One- and two-photon Jaynes–Cummings model with a Stark term: lowest level of a sector

A doublet (σz = ±1, σ₊ = σ₋† = |↑⟩⟨↓|) couples to an untruncated oscillator a. In units of a's quantum,
H = a†a + σz + 0.25σz a†a + 0.1(a²σ₊ + a†²σ₋) + (aσ₊ + a†σ₋).
Enclose the lowest energy E among the states that H connects to |1,↓⟩ (one quantum).

Bounds are rounded outwards (lower ones down, upper ones up). Gaps, misses and percentage errors come from the printed numbers.

a²σ₊ annihilates |1,↓⟩, and aσ₊ and a†²σ₋ alternately generate |1,↓⟩, |0,↑⟩, |2,↓⟩, |1,↑⟩, |3,↓⟩, …. In this chain d(n) = ⟨n|H|n⟩ and β(n) = ⟨n−1|H|n⟩², counting sites from 0.
|j+1,↓⟩: d(2j) = (j+1) − 1 − 0.25(j+1) = 0.75j − 0.25, β(2j) = 0.01j(j+1).
|j,↑⟩: d(2j+1) = j + 1 + 0.25j = 1.25j + 1, β(2j+1) = j+1.
Thus d = −0.25, 1, 0.5, 2.25, 1.25, 3.5, 2, 4.75, … and β = 0, 1, 0.02, 2, 0.06, 3, 0.12, 4, ….

For any weight q > 0, a link can lower the energy by at most qψ(n)² + (β/q)ψ(n−1)², by a completed square. So H ≥ diag R, with R(n) = d(n) − q(n) − β(n+1)/q(n+1) and q(0) = 0. The weights q(2j) = 0.1(j+1) and q(2j+1) = j+1 give, for n ≥ 1,
R(2j) = 0.75j − 0.25 − 0.1(j+1) − 1 = 0.65j − 1.35,
R(2j+1) = 1.25j + 1 − (j+1) − 0.1(j+1) = 0.15j − 0.1.
So R = −1.25, −0.1, −0.7, 0.05, −0.05, … and E ≥ R(0) = −1.25.

Now keep sites 0 to 4 exact. For the tail, q(2j) = 0.125(j+1) and q(2j+1) = j+1 give, for n ≥ 1,
R(2j) = 0.75j − 0.25 − 0.125(j+1) − 1 = 0.625j − 1.375,
R(2j+1) = 1.25j + 1 − (j+1) − 0.08(j+1) = 0.17j − 0.08.
Beyond site 4, R(n) ≥ R(5) = 0.26 ≥ x = −0.813, so there the pivots of H − x, eliminated inwards by p(n) = d(n) − x − β(n+1)/p(n+1), are at least q(n). From q(5) = 3, rounding down:
p(4): 2.063 − 3/3 → 1.063
p(3): 3.063 − 0.06/1.063 → 3.006
p(2): 1.313 − 2/3.006 → 0.647
p(1): 1.813 − 0.02/0.647 → 1.782
p(0): 0.563 − 1/1.782 → 0.001
All are positive, so E ≥ −0.813. The state ψ = (20, −11, 2, −1) has Σψ² = 526 and Σdψ² = −100 + 121 + 2 + 2.25 = 25.25, and the links subtract 2(220√1 + 22√0.02 + 2√2) ≥ 451.87, so ⟨H⟩ ≤ (25.25 − 451.87)/526 ≤ −0.811.

The coupling lowers the level by S = d(0) − E ≈ 0.562. Each row is a separate certificate, whose pivots keep more digits than the worked ones.
last site kept | lower (pivots) | upper (chain cut there) | gap/S | time
1 | −0.824 | −0.804 | 0.036 | 5 ms
2 | −0.820 | −0.807 | 0.023 | 4 ms
3 | −0.81188 | −0.81145 | 7.7e-4 | 6 ms
4 | −0.811597 | −0.811528 | 1.2e-4 | 6 ms
6 | −0.81156568 | −0.81156536 | 5.7e-7 | 3 ms
7 | −0.811565574 | −0.811565557 | 3.0e-8 | 3 ms

The bound −1.25 misses by 78% of S, of which 64% is ⟨R⟩ − R(0) and 36% the dropped squares. Uncertified, ⟨a†a⟩ ≈ 0.775 and ⟨σz⟩ ≈ −0.522.

Second-order perturbation theory about site 0 gives −0.25 − 1/1.25 ≈ −1.050, which is too low by 42% of S. Fourth order adds (1/1.25²)(1/1.25 − 0.02/0.75) ≈ 0.495, and the sum, −0.555, is too high by 46% of S.

With the couplings scaled by λ, new round weights, and the miss and S taken from each row's upper bound:
λ | bound from the least R | E | its miss/S
0.25 | −0.3125 | [−0.2983, −0.2982] | 30%
0.5 | −0.5000 | [−0.4262, −0.4261] | 42%
1.5 | −2.38 | [−1.29, −1.28] | 107%
2 | −4.25 | [−1.86, −1.85] | 150%
3 | −9.30 | [−3.86, −3.85] | 151%